Weighted clusters for a compass-type model on the Cairo pentagonal lattice, K = (1, 0.2, 0.8)

Spins 1/2 with Pauli matrices σ = (X, Y, Z) sit on the infinite Cairo pentagonal lattice (the dual of the tiling 3².4.3.4). Its 2D cell has six sites (A1, A2, B1 to B4), and B3(0,−1) is B3 shifted by (0,−1) cells. Each cell's ten bonds form three symmetry classes:
class 1, K₁ = 1: x-bonds A1–B1, A1–B2, A2–B3(0,−1), A2–B4 (making three-site paths)
class 2, K₂ = 0.2: y-bonds A1–B3, A1–B4(−1,0), A2–B1(1,−1), A2–B2 (making three-site paths)
class 3, K₃ = 0.8: y-bonds B1–B2(0,1), B3–B4 (making dimers)
H = Σ K σᵞᵢσᵞⱼ counts each bond once. Here γ is the bond's own axis. Bound the ground-state energy per site, e.

Bounds are rounded outwards (lower ones down, upper ones up). Gaps and percentages come from the printed numbers.

Let k₁, k₂, k₃ be the means of ⟨σᵞσᵞ⟩ over each class. Then e = (2/3)k₁ + (2/15)k₂ + (4/15)k₃. A site's half of its bonds splits by axis into anticommuting sums, with norms (1, 0.2) at A1 and (0.5, 0.5) at B1. Their squares add, so e ≥ −(1/3)√(1² + 0.2²) − (2/3)√(0.5² + 0.5²) ≥ −0.8114.

Any state bounds e from above. These repeat a unit along the given cell vectors, perhaps with commuting or disjoint gates on top, so that interval arithmetic can evaluate them on the infinite lattice.
optimized unit | repeated by | e ≤
six unentangled spins | (1,0) (0,1) | −0.6666
six spins with 10 commuting gates exp(−iθSᶻSᶻ), one a bond, in local axes | (1,0) (0,1) | −0.7222
two 12-site clusters | (1,0) (0,4) | −0.7051
two 12-site clusters joined by two 4-site gates | (2,−2) (1,1) | −0.7180

For Anderson's cluster bound, spread one cell's total couplings, 4 for k₁, 0.8 for k₂ and 1.6 for k₃, over the matching terms in a cluster, to make an operator W. Averaged over its symmetry copies, ⟨W⟩ = 6e in the ground state, so e ≥ λ/6 for its lowest eigenvalue λ. The weights can be tuned, and other terms added with weights that cancel over equivalent places, since neither changes that average. These are five of 36 clusters tried with tuned weights, each the best trade-off of bound and simplicity in its size range, except IV, picked as a weaker contrast:
I, a class-3 bond with its four neighbours: B1, B2(0,1), A1, A1(0,1), A2(0,1), A2(−1,1)
II, B1 with its three neighbours and four further sites: B1, B2(0,1), A2(−1,1), A1, B3(−1,0), B4(−1,0), B4(−1,1), A1(0,1)
III, B1 with its three neighbours and seven further sites: B1, B2(0,1), A2(−1,1), A1, B3(−1,0), B4(−1,0), B4(−1,1), A1(0,1), B3, A2(0,1), B2
IV, A1 with its four neighbours and six further sites: A1, B1, B2, B3, B4(−1,0), B1(0,−1), B2(0,1), A2(−1,0), A2(0,1), B4, B3(−1,0)
V, A1 with its four neighbours and eight further sites: A1, B1, B2, B3, B4(−1,0), B1(0,−1), B2(0,1), A2(−1,0), A2(0,1), B4, B3(−1,0), A2, A2(−1,1)

The table has certified lower bounds on e, with the number of free weights in brackets. The gap is from a row's best bound to the best trial state's energy, relative to that energy's magnitude, 0.7222.
cluster | sites | bonds by class | equal weights | tuned weights | added pair terms | added four-site terms | gap | seconds
I | 6 | 2+2+1 | −0.7438 | none free | −0.7438 (3) | none free | 3.0% | 0.2
II | 8 | 4+3+2 | −0.7542 | −0.7332 (6) | −0.7326 (36) | not run | 1.4% | 0.6
III | 11 | 6+5+2 | −0.7762 | −0.7293 (10) | −0.7288 (90) | not run | 0.91% | 16
IV | 11 | 4+4+4 | −0.7562 | −0.7356 (3) | −0.7324 (27) | not run | 1.4% | 5
V | 13 | 6+6+4 | −0.7400 | −0.7287 (5) | −0.7270 (42) | not run | 0.66% | 67
On V, tuned weights close 63% of the gap from −0.7400 and added pair terms 9.6%.

Number the sites of III from 1 to 11. Each row's terms share its weight evenly.
for | terms | equal weight | mean in a ground state of that W | tuned weight
k₁ | 1–4 | 2/3 | −0.827 | 2.21
k₁ | 2–8 | 2/3 | −0.828 | 1.48
k₁ | 3–5 | 2/3 | −0.629 | 0.14
k₁ | 3–7 | 2/3 | −0.971 | 0.03
k₁ | 4–11 | 2/3 | −0.986 | 0.06
k₁ | 9–10 | 2/3 | −0.985 | 0.08
k₂ | 1–3 | 0.16 | −0.183 | 0.22
k₂ | 2–10 | 0.16 | −0.140 | 0.13
k₂ | 4–6 | 0.16 | −0.141 | 0.17
k₂ | 4–9 | 0.16 | −0.091 | 0.18
k₂ | 7–8 | 0.16 | −0.209 | 0.1
k₃ | 1–2 | 0.8 | −0.537 | 1.56
k₃ | 5–6 | 0.8 | −0.776 | 0.04
Equal weights let k₁ be −0.986 on 4–11 but −0.629 on the equivalent 3–5. Tuning gives these two terms the weights 0.060 and 0.14, and both means become −0.894 in a mixture of the tuned W's lowest states. With these rounded weights, interval Cholesky factorization proves W ≥ −4.3758, so e ≥ −0.7293.

The best lower bound is the table's entry for V with added pair terms, whose certificate isn't printed. So −0.7270 ≤ e ≤ −0.7222, which is 0.0556 to 0.0604 below the unentangled state's −0.6666. Diagonalizing 12 sites with periods (1,1) (1,−1) gives an uncertified −0.7239.
uncertified mean | optimum of cluster V | best trial state | difference × coefficient in e
k₁ | −0.9001 | −0.9227 | −0.0151
k₂ | −0.1425 | −0.0633 | 0.0106
k₃ | −0.4044 | −0.3699 | 0.0092
The last column adds up to 0.0047, which differs from cluster V's gap of 0.0048 owing to rounding.

Retuning cluster III, without added terms, at other values of K₃ gives these bounds, beside its uncertified means:
K₃ | e ≥ | k₁ | k₂ | k₃
0.2 | −0.6758 | −0.98 | −0.09 | −0.12
0.4 | −0.6870 | −0.96 | −0.11 | −0.22
0.6 | −0.7049 | −0.93 | −0.14 | −0.32
1 | −0.7596 | −0.85 | −0.22 | −0.49
1.2 | −0.7950 | −0.80 | −0.27 | −0.57
1.6 | −0.8789 | −0.70 | −0.37 | −0.68
Used as a trial state at another K₃, the original ground state has energy e + ((1/3)k₃)(K₃ − 0.8), which can't be below that row's bound. Since e ≤ −0.7222, K₃ = 1.2 gives k₃ ≥ (−0.7950 + 0.7222)/(2/15) ≥ −0.546 and K₃ = 0.4 gives k₃ ≤ (−0.6870 + 0.7222)/(−2/15) ≤ −0.264.